Ground-space overlaps and the gap of an anisotropic spin-½ ladder with an exact ground state

On an infinite chain with the rung singlet |s⟩ and the rung triplets |+⟩, |0⟩, |−⟩, Ω has amplitudes ⋯A(s₁)A(s₂)⋯, where
A(s) = [[1,0], [0,1]]
A(+) = [[0,2], [0,0]]
A(0) = [[2,0], [0,−2]]
A(−) = [[0,0], [−1,0]]
In H = Σhᵢ, each h projects 2 adjacent sites on the kernel of their density matrix in Ω. Bound the bulk gap Δ.

All bounds are rounded outwards (lower ones down, upper ones up). Percentages come from the printed bounds.

The entries of A(s₁)A(s₂) give the 2-site states that occur in Ω:
(1,1): |ss⟩ + 2|s0⟩ − 2|+−⟩ + 2|0s⟩ + 4|00⟩
(1,2): 2|s+⟩ + 2|+s⟩ − 4|+0⟩ + 4|0+⟩
(2,1): −|s−⟩ + 2|0−⟩ − |−s⟩ − 2|−0⟩
(2,2): |ss⟩ − 2|s0⟩ − 2|0s⟩ + 4|00⟩ − 2|−+⟩
They span 4 of 16 dimensions. Products of length 1 span all 2×2 matrices and 2 sites have exactly 4 zero-energy states. So on any longer stretch those differ only by their end indices, and Ω is the infinite chain's only one.

Lower bounds. Let εₘ be the least nonzero level of m consecutive terms with open ends. Terms more than 1 apart commute, so their products are ≥ 0, and ‖h‖ ≤ 1. Squaring the block and adding its translates, as Knabe did, then gives Δ ≥ (mεₘ − 1)/(m − 1). Gosset and Mozgunov's weights j(m + 1 − j) on the terms give (35/32)(ε₅ − 1/7) at m = 5. A semidefinite program also finds a γ for which H² − γH splits into positive m-term pieces and positive distant products, so Δ ≥ γ.
m | largest matrix | εₘ ≥ | Knabe | Gosset–Mozgunov | unknowns in the program | γ | seconds
2 | 20 | 53/95 | 11/95 | 11/95 | 24 | 0.198 | 0.05
3 | 70 | 0.4080 | 0.112 | 3/20 | 425 | 0.240 | 0.2
4 | 252 | 0.3458 | 0.127 | 0.173 | 6312 | 0.259 | 48
5 | 924 | 0.3163 | 0.145 | 0.189 | – | not run | 2

The transfer map E(X) = ΣA(s)XA(s)ᵀ is [[5,4], [1,5]] on X₁₁,X₂₂ and −3 on X₁₂ (likewise transposed). From (x + 3)²(x − 3)(x − 7) = 0 its top eigenvalue is λ = 7, with left eigenvector L = diag(1, 2) and right R = diag(2, 1). The next in modulus is 3, so the correlation length is 1.18.

Inner products of n-site ground states are entries of Eⁿ, here block by block:
E²: [[29,40], [10,29]]; 9
E³: [[185,316], [79,185]]; −27
E⁴: [[1241,2320], [580,1241]]; 81
E⁵: [[8525,16564], [4141,8525]]; −243
They fix δ = ‖G_XY G_YZ − G_XYZ‖, where G projects on the zero-energy states of adjacent stretches X, Y, Z. Following Fannes, Nachtergaele and Werner, cover the chain by blocks XY of m terms, s = |X| = |Z| sites apart. Each is at least εₘ(1 − G), and those projectors add up to an operator with gap at least 1 − 2δ. Averaging over the s placements gives Δ ≥ (s/m)εₘ(1 − 2δ):
2+1+2 sites: δ ≤ 0.477, Δ ≥ (2/2)·53/95·0.046 ≥ 0.0256
2+2+2 sites: δ ≤ 0.219, Δ ≥ (2/3)·0.4080·0.562 ≥ 0.152
3+2+3 sites: δ ≤ 0.204, Δ ≥ (3/4)·0.3458·0.592 ≥ 0.153
3+3+3 sites: δ ≤ 0.0886, Δ ≥ (3/5)·0.3163·0.8228 ≥ 0.156
Nachtergaele's martingale method instead sorts an excitation by the leftmost site Z at which it leaves the ground space. If YZ has n sites and m terms, X is infinite and δ√n < 1, then Δ ≥ εₘ(1 − δ√n)²/m:
∞+2+1 sites: δ ≤ 0.197, δ√3 ≤ 0.342, Δ ≥ 53/95·0.658²/2 ≥ 0.120
∞+3+1 sites: δ ≤ 0.0873, δ√4 ≤ 0.175, Δ ≥ 0.4080·0.825²/3 ≥ 0.0925
∞+4+1 sites: δ ≤ 0.0381, δ√5 ≤ 0.086, Δ ≥ 0.3458·0.914²/4 ≥ 0.0722
∞+5+1 sites: δ ≤ 0.0165, δ√6 ≤ 0.041, Δ ≥ 0.3163·0.959²/5 ≥ 0.0581

One site has density matrix [[1,0,0,0], [0,1,0,0], [0,0,4,0], [0,0,0,1]]/7. A single mode Σₓe^(ikx)(Oₓ − ⟨O⟩)Ω is orthogonal to Ω, so Δ is at most its energy f/S, where f and S are the Fourier sums over all x of ⟨O₀†HOₓ⟩ and of the connected Cₓ = ⟨O₀†Oₓ⟩. Leaving out each O that repeats a bound:
O | ⟨O⟩ | C₀, C₁, C₂ | f | k | S | Δ ≤
Sᶻ | 0 | 2/7, −4/49, −12/343 | 0.3424 − 0.3424 cos k | π/3 | 10/37 | 0.634
|s⟩⟨s| | 1/7 | 6/49, 0, 0 | 978/4655 − (162/4655) cos k | 0 | 6/49 | 136/95
|s⟩⟨+| | 0 | 1/7, 1/49, −3/343 | 978/4655 + (484/4655) cos k | 2π/3 | 36/259 | 1.14
|s⟩⟨0| | 0 | 4/7, 4/49, 12/343 | 0.8404 − (344/4655) cos k | 0 | 6/7 | 0.895
|+⟩⟨+| | 1/7 | 6/49, −1/49, −3/343 | 797/4655 − (5/49) cos k | π/3 | 215/1813 | 1.02
|+⟩⟨−| | 0 | 1/7, 0, 0 | 61/245 − (9/245) cos k | 0 | 1/7 | 52/35
|0⟩⟨s| | 0 | 1/7, 4/49, 12/343 | 66/665 + (4/95) cos k | 0 | 3/7 | 94/285
|0⟩⟨0| | 4/7 | 12/49, 0, 0 | 264/665 − (432/4655) cos k | 0 | 12/49 | 118/95
Optimizing a plane wave of one tensor that replaces the A's on 1, 2, 3, 4 sites (12, 48, 192, 768 parameters, 3 s) gives Δ ≤ 0.273, 0.271, 0.270, 0.270 at k = 0.

So 0.259 ≤ Δ ≤ 0.270, a width of 4.1% of the upper bound. Overlapping blocks reach 58% of the upper bound, and the martingale method 44%.